Five protons and six neutrons in the 0h11/2 shell with a schematic force: bounds on the lowest I = 3/2, T = 1/2 level

Five protons and six neutrons occupy one j = 11/2 orbit, a finite basis of 24 states. In MeV,
H = n₁ + 3 n₂ + n₃ − n₄ − 2 n₅ − 2 n₆ − n₇ − 2 n₉ + 2 n₁₀ − 3 n₁₁,
where n_J counts the pairs of angular momentum J = 0, …, 11 (isospin 1 for even J, 0 for odd). Bound E, the lowest of the 322 levels with total spin I = 3/2 and isospin T = 1/2.

Bounds are rounded outwards (lower ones down, upper ones up), and the certificate's collected terms down. Gaps and percentages come from the printed numbers.

⟨H⟩ depends only on the mean n_J ≥ 0, so minimizing it under any conditions that every state obeys bounds E from below. There are 11·10/2 = 55 pairs, so E ≥ 55·(−3) = −165. Written as a sum over pairs, T² fixes Y = n₀ + n₂ + n₄ + n₆ + n₈ + n₁₀ at T(T + 1)/2 + 3·11·9/8 = 75/2. Likewise I² fixes X = 2 n₁ + 6 n₂ + 12 n₃ + 20 n₄ + 30 n₅ + 42 n₆ + 56 n₇ + 72 n₈ + 90 n₉ + 110 n₁₀ + 132 n₁₁ at I(I + 1) + 11·9·j(j + 1) = 15/4 + 14157/4 = 3543. These sum rules give −124.15, at n₅ = 57/17, n₆ = 75/2 and n₁₁ = 481/34.

The square of the rank-k multipole operator (k = 2, …, 11) can't be negative. Recoupled into pairs, it is G_k = 11 + 2 Σ R_k(J) n_J ≥ 0, with R_k(J) = −12(−1)^J{11/2 11/2 J; 11/2 11/2 k} (a 6j symbol). The isovector one (k ≥ 1) is G′_k = 33 + 2 (Σ_(J even) − 3 Σ_(J odd)) R_k(J) n_J ≥ 0. The SO(5) quasi-spin Casimir gives n₀ = [(11 − v)(19 − v)/4 + t(t + 1) − 3/4]/12 at seniority v and reduced isospin t. State counting allows (v, t) = (3, 3/2), (3, 1/2), (5, 5/2), (5, 3/2) and (5, 1/2), with n₀ = 35/12, 8/3, 29/12, 2 and 7/4, and six more, down to 0, so n₀ ≤ 35/12.

Of these 22 inequalities the minimum violates six. Each step imposes the violated one that raises the bound most. Only the closest runners-up are named, and bounds come from the unrounded minima.
1. G′₁ = 33 − (286 n₀ − 834 n₁ + 262 n₂ − 714 n₃ + 206 n₄ − 498 n₅ + 118 n₆ − 186 n₇ − 2 n₈ + 222 n₉ − 154 n₁₀ + 726 n₁₁)/143 is −58.1 there. Imposing G′₁ ≥ 0 gives E ≥ −88.52, at n₅ ≈ 8.44, n₆ ≈ 29.86, n₁₀ ≈ 7.64 and n₁₁ ≈ 9.06. In its place, G₉ (which was −15) would give −94.78, G₅ (which was −12) would give −117.69 and G₈ (which was −11) would give −118.22.
2. G₈ = 11 + (92378 n₀ − 646 n₁ − 47158 n₂ + 4522 n₃ + 36499 n₄ − 15485 n₅ − 25365 n₆ + 36411 n₇ − 22287 n₈ + 7681 n₉ − 1463 n₁₀ + 121 n₁₁)/46189 is −8.45 there. Imposing G₈ ≥ 0 gives E ≥ −78.30, at n₅ ≈ 2.37, n₆ ≈ 29.86, n₇ ≈ 8.14, n₁₀ ≈ 7.64 and n₁₁ ≈ 6.98. In its place, G₉ (which was −5.7) would give −82.18, G′₉ (which was −9.7) would give −83.10 and G₅ (which was −13) would give −85.57.
3. G₅ = 11 − (14586 n₀ + 8466 n₁ − 102 n₂ − 5950 n₃ − 5695 n₄ − 307 n₅ + 4953 n₆ + 4269 n₇ − 2445 n₈ − 5625 n₉ + 4851 n₁₀ − 1089 n₁₁)/7293 is −18.0 there. Imposing G₅ ≥ 0 gives E ≥ −74.14, at n₄ ≈ 3.21, n₅ ≈ 3.52, n₆ ≈ 25.62, n₉ ≈ 11.94, n₁₀ ≈ 8.67 and n₁₁ ≈ 2.03. In its place, G₉ (which was −6.7) would give −74.92.
4. G₄ = 11 + (6006 n₀ + 4326 n₁ + 1614 n₂ − 1058 n₃ − 2593 n₄ − 2345 n₅ − 525 n₆ + 1659 n₇ + 2373 n₈ + 333 n₉ − 2871 n₁₀ + 1089 n₁₁)/3003 is −5.23 there. Imposing G₄ ≥ 0 gives E ≥ −73.66, at n₄ ≈ 1.74, n₅ ≈ 1.25, n₆ ≈ 26.85, n₇ ≈ 1.51, n₈ ≈ 1.27, n₉ ≈ 14.74 and n₁₀ ≈ 7.64. In its place, G₉ (which was −6.1) would give −73.86.
5. G₉ = 11 − (646646 n₀ − 167314 n₁ − 260338 n₂ + 253878 n₃ + 35853 n₄ − 249375 n₅ + 250705 n₆ − 144179 n₇ + 53767 n₈ − 12973 n₉ + 1859 n₁₀ − 121 n₁₁)/323323 is −8.04 there. Imposing G₉ ≥ 0 gives E ≥ −73.26, at n₄ ≈ 4.968, n₅ ≈ 6.917, n₆ ≈ 20.021, n₇ ≈ 1.606, n₈ ≈ 5.847, n₉ ≈ 0.8000, n₁₀ ≈ 6.663 and n₁₁ ≈ 8.177. In its place, G₂ (which was −17) would give −73.34.
6. G′₉ = 33 − (646646 n₀ + 501942 n₁ − 260338 n₂ − 761634 n₃ + 35853 n₄ + 748125 n₅ + 250705 n₆ + 432537 n₇ + 53767 n₈ + 38919 n₉ + 1859 n₁₀ + 363 n₁₁)/323323 is −2.3 there. Imposing G′₉ ≥ 0 gives E ≥ −72.12, at n₄ ≈ 5.37, n₅ ≈ 6.73, n₆ ≈ 19.03, n₇ ≈ 0.370, n₈ ≈ 6.67, n₉ ≈ 3.48, n₁₀ ≈ 6.43 and n₁₁ ≈ 6.91. In its place, G′₂ (which was −4.6) would give −72.59.
Now all 22 hold, and G₅ is no longer tight. For a certificate, subtract the conditions with rounded multipliers, collect terms, and give all 55 pairs the lowest coefficient:
H ≥ H − 0.5612 G′₁ − 0.9901 G₈ − 0.09991 G₄ − 0.4959 G₉ − 0.4853 G′₉ − 2.281 (Y − 75/2) − 0.02563 (X − 3543)
≥ 124.3650 − 1.3763 n₀ − 1.9576 n₁ + 1.7605 n₂ − 2.9252 n₃ − 3.5725 n₄ − 3.5730 n₅ − 3.5724 n₆ − 3.5729 n₇ − 3.5723 n₈ − 3.5727 n₉ − 3.5722 n₁₀ − 3.5725 n₁₁
≥ 124.3650 − 55·3.5730 ≥ −72.15. The unrounded certificate, which isn't printed, proves the stronger −72.12.
Leaving out one group at a time, the linear program falls to −87.13 without the G′_k, to −75.27 without the even-rank G_k and to −75.12 without the odd-rank G_k, and can spare seniority.

Trial states in this sector bound E from above. One of greatest G₂, with n_J ≈ 1.40, 1.12, 5.02, 2.15, 6.83, 2.50, 6.62, 1.95, 6.03, 2.74, 11.59, 7.04, gives E ≤ −12.11. The best I = 3/2, T = 1/2 vector in 32,194 determinants (7 s), with n_J ≈ 0.40, 0.29, 1.58, 1.15, 6.74, 3.36, 11.88, 3.58, 9.19, 3.11, 7.71, 6.02, gives E ≤ −43.49. The best vector's excess of 28.66 MeV over −72.15 comes from the certificate's terms (multiplier times value in the unrounded state), led by 5.3335·1.58 for n₂ (29%), 0.9901·6.65 for G₈ (23%), 0.4853·11.3 for G′₉ (19%), 0.5612·6.58 for G′₁ (13%) and 0.4959·3.50 for G₉ (6%).

For O of the form a†a†a† (T1) or a†a†a (T2), the three-body terms of O†O + OO† ≥ 0 cancel, which leaves 61 matrix conditions on the n_J, of size ≤ 12. Step 6 violates 35, above all T2 at rank 13/2 and isospin 1/2. That one implies −12 n₀ + 84 n₁ + 17 n₂ + 55 n₃ − 6 n₄ + 9 n₅ − 12 n₆ + 68 n₇ + 6 n₈ − 10 n₉ + 6 n₁₀ − 17 n₁₁ ≥ 0, where step 6 has −249, and this cut alone gives −69.87. With all 61, a minimum (uncertified) has n_J ≈ 0.14, 0.19, 1.17, 0.88, 6.19, 4.06, 14.65, 3.14, 8.17, 2.60, 7.19, 6.63.
conditions | E ≥ | gap | time
sum rules | −124.15 | 311% | <1 ms
linear program | −72.12 | 110% | 5 ms
+ T1 | −54.90 | 44% | 30 ms
+ T2 | −52.89 | 36% | 80 ms
Gaps to the upper bound are shares of the 25.93 MeV of binding below −17.56, the mean energy of all T = 1/2 states. So −52.89 ≤ E ≤ −43.49 MeV, with the lower bound from the T2 row, whose own certificate isn't printed.

For 11 nucleons and I = 3/2, each isospin has its own value of Y, and so its own two lower bounds and upper bound:
T | levels | linear program | + T1, T2 | E ≤
1/2 | 322 | −72.12 | −52.89 | −43.49
3/2 | 298 | −67.09 | −47.50 | −39.20
5/2 | 120 | −57.17 | −37.88 | −28.80
7/2 | 24 | −41.47 | −24.46 | −11.88
9/2 | 2 | −17.90 | −7.40 | 3.84
The best trial state has T = 1/2, but these figures don't exclude T = 3/2 as the lowest.